27 free fermions in a floor plan of eight rectangles

· · A ·
B C D E
F G · H

The lettered columns are 2, 3, 2 and 2 wide, and the rows, from the top, 1, 2 and 1 high. Spinless fermions fill the lowest 27 levels λₙ of the continuum −∇² in their union, which has hard walls. Bound each level and the total energy. Which particle numbers close a shell?

Bounds, including those on the gaps between levels, are rounded outwards (lower ones down, upper ones up). Gaps and percentages come from the printed bounds.

With area 27, the Li–Yau bound on the sum is 2π×27²/27 ≥ 169.6. Cutting the region into rectangles, and freeing each side that isn't entirely wall, lowers every level. A rectangle's levels are π² times the sum of (half-waves/length)² along x and y:

piece | size | hard on | levels/π²
AD | 2×3 | bottom, top | 0 + (1/3)² = 1/9; (1/2)² + (1/3)² = 13/36; 0 + (2/3)² = 4/9; (1/2)² + (2/3)² = 25/36; 0 + 1 = 1; 1 + (1/3)² = 10/9; (1/2)² + 1 = 5/4; 1 + (2/3)² = 13/9; too high: 0 + (4/3)² = 16/9
BCFG | 5×3 | left, bottom, top | (1/10)² + (1/3)² = 109/900; (3/10)² + (1/3)² = 181/900; (1/2)² + (1/3)² = 13/36; (1/10)² + (2/3)² = 409/900; (3/10)² + (2/3)² = 481/900; (7/10)² + (1/3)² = 541/900; (1/2)² + (2/3)² = 25/36; (9/10)² + (1/3)² = 829/900; (7/10)² + (2/3)² = 841/900; (1/10)² + 1 = 101/100; (3/10)² + 1 = 109/100; (1/2)² + 1 = 5/4; (9/10)² + (2/3)² = 1129/900; (11/10)² + (1/3)² = 1189/900; too high: (7/10)² + 1 = 149/100
EH | 2×3 | right, bottom, top | (1/4)² + (1/3)² = 25/144; (1/4)² + (2/3)² = 73/144; (3/4)² + (1/3)² = 97/144; (3/4)² + (2/3)² = 145/144; (1/4)² + 1 = 17/16; too high: (3/4)² + 1 = 25/16

Hard partitions raise every level:

piece | size | levels/π²
AD, EH | 2×3 | (1/2)² + (1/3)² = 13/36; (1/2)² + (2/3)² = 25/36; 1 + (1/3)² = 10/9; (1/2)² + 1 = 5/4; 1 + (2/3)² = 13/9; too high: 1 + 1 = 2
BCFG | 5×3 | (1/5)² + (1/3)² = 34/225; (2/5)² + (1/3)² = 61/225; (3/5)² + (1/3)² = 106/225; (1/5)² + (2/3)² = 109/225; (2/5)² + (2/3)² = 136/225; (4/5)² + (1/3)² = 169/225; (3/5)² + (2/3)² = 181/225; (1/5)² + 1 = 26/25; (4/5)² + (2/3)² = 244/225; 1 + (1/3)² = 10/9; (2/5)² + 1 = 29/25; (3/5)² + 1 = 34/25; 1 + (2/3)² = 13/9; (6/5)² + (1/3)² = 349/225; (4/5)² + 1 = 41/25; (1/5)² + (4/3)² = 409/225; (6/5)² + (2/3)² = 424/225; too high: (2/5)² + (4/3)² = 436/225

Crouzeix–Raviart levels μₙ on triangles of diameter at most h give 1/λₙ ≤ 1/μₙ + (0.1893h)² (Liu). This proves λ₃₀ ≥ 18.1, which lets the Lehmann–Goerisch method turn 29 piecewise polynomial Ritz functions into lower bounds. Level by level, there are four lower bounds and two upper ones:

n | ≥ cut | ≥ enclosing 9×4 box | ≥ Liu | ≥ Lehmann | ≤ Ritz | ≤ partitioned
1 | 1.09 | 0.73 | 1.41 | 1.41738 | 1.41739 | 1.50
2 | 1.19 | 1.10 | 1.98 | 1.99913 | 1.99915 | 2.68
3 | 1.71 | 1.71 | 2.48 | 2.49735 | 2.49736 | 3.57
4 | 1.98 | 2.56 | 3.12 | 3.13869 | 3.13871 | 3.57
5 | 3.56 | 2.58 | 4.14 | 4.17273 | 4.17274 | 4.65
6 | 3.56 | 2.95 | 4.73 | 4.75929 | 4.75930 | 4.79
7 | 4.38 | 3.56 | 5.40 | 5.44389 | 5.44391 | 5.97
8 | 4.48 | 3.66 | 5.85 | 5.89202 | 5.89203 | 6.86
9 | 5.00 | 4.41 | 6.00 | 6.04735 | 6.04737 | 6.86
10 | 5.27 | 5.00 | 6.68 | 6.74027 | 6.74029 | 7.42
11 | 5.93 | 5.51 | 7.43 | 7.50108 | 7.50110 | 7.94
12 | 6.64 | 5.67 | 7.77 | 7.84414 | 7.84416 | 10.27
13 | 6.85 | 6.03 | 9.09 | 9.20069 | 9.20074 | 10.71
14 | 6.85 | 6.58 | 9.78 | 9.92392 | 9.92400 | 10.97
15 | 9.09 | 6.64 | 10.04 | 10.16643 | 10.16650 | 10.97
16 | 9.22 | 6.85 | 10.25 | 10.36777 | 10.36783 | 10.97
17 | 9.86 | 7.50 | 10.88 | 11.00423 | 11.00429 | 11.45
18 | 9.93 | 8.41 | 11.24 | 11.36243 | 11.36250 | 12.34
19 | 9.96 | 8.43 | 11.66 | 11.81068 | 11.81076 | 12.34
20 | 10.48 | 8.59 | 12.31 | 12.48027 | 12.48037 | 13.43
21 | 10.75 | 9.93 | 12.62 | 12.79832 | 12.79855 | 14.26
22 | 10.96 | 9.99 | 13.06 | 13.24232 | 13.24245 | 14.26
23 | 12.33 | 10.26 | 13.50 | 13.69486 | 13.69515 | 14.26
24 | 12.33 | 10.35 | 14.21 | 14.43139 | 14.43178 | 15.31
25 | 12.38 | 10.48 | 15.23 | 15.45832 | 15.45901 | 16.19
26 | 13.03 | 10.96 | 15.91 | 16.16225 | 16.16393 | 17.95
27 | 14.25 | 11.52 | 16.24 | 16.52307 | 16.52526 | 18.60

Below, bracketing sums the cut and partitioned columns, and the finer Liu row and the last row sum theirs. The other rows are separate runs. Rows with a polynomial degree use Lehmann–Goerisch and Ritz, on meshes that are plain or graded towards the re-entrant corners. Liu's totals are compared with the last upper bound.

method | size | total ≥ | total ≤ | gap/upper | time
bracketing | 3 and 3 pieces | 203 | 271 | 25% | –
Liu, h = 0.56 | 618 edges | 207.7 | – | 16% | 0.2 s
Liu, h = 0.14 | 10248 edges | 243.0 | – | 1.3% | 2.9 s
degree 2 | 187 functions | no bound, as Ritz value 29 is 19.34 | 258.8 | – | 20 ms
degree 3 | 442 functions | 232 | 248 | 6.5% | 80 ms
degree 3, graded | 850 functions | 235 | 247 | 4.9% | 0.2 s
degree 5, graded | 3596 functions | 246.0802 | 246.0867 | 0.0026% | 0.6 s

With λ₂₈ ≥ 17.39049, the lower bounds' mean spacing is 0.592. The widest proved gaps follow twelve particles (at least 1.35, or 2.3 spacings), four particles (at least 1.03, or 1.7 spacings) and 24 particles (at least 1.02, or 1.7 spacings). Even the narrowest, after eight particles, is at least 0.15, so all 27 levels are simple.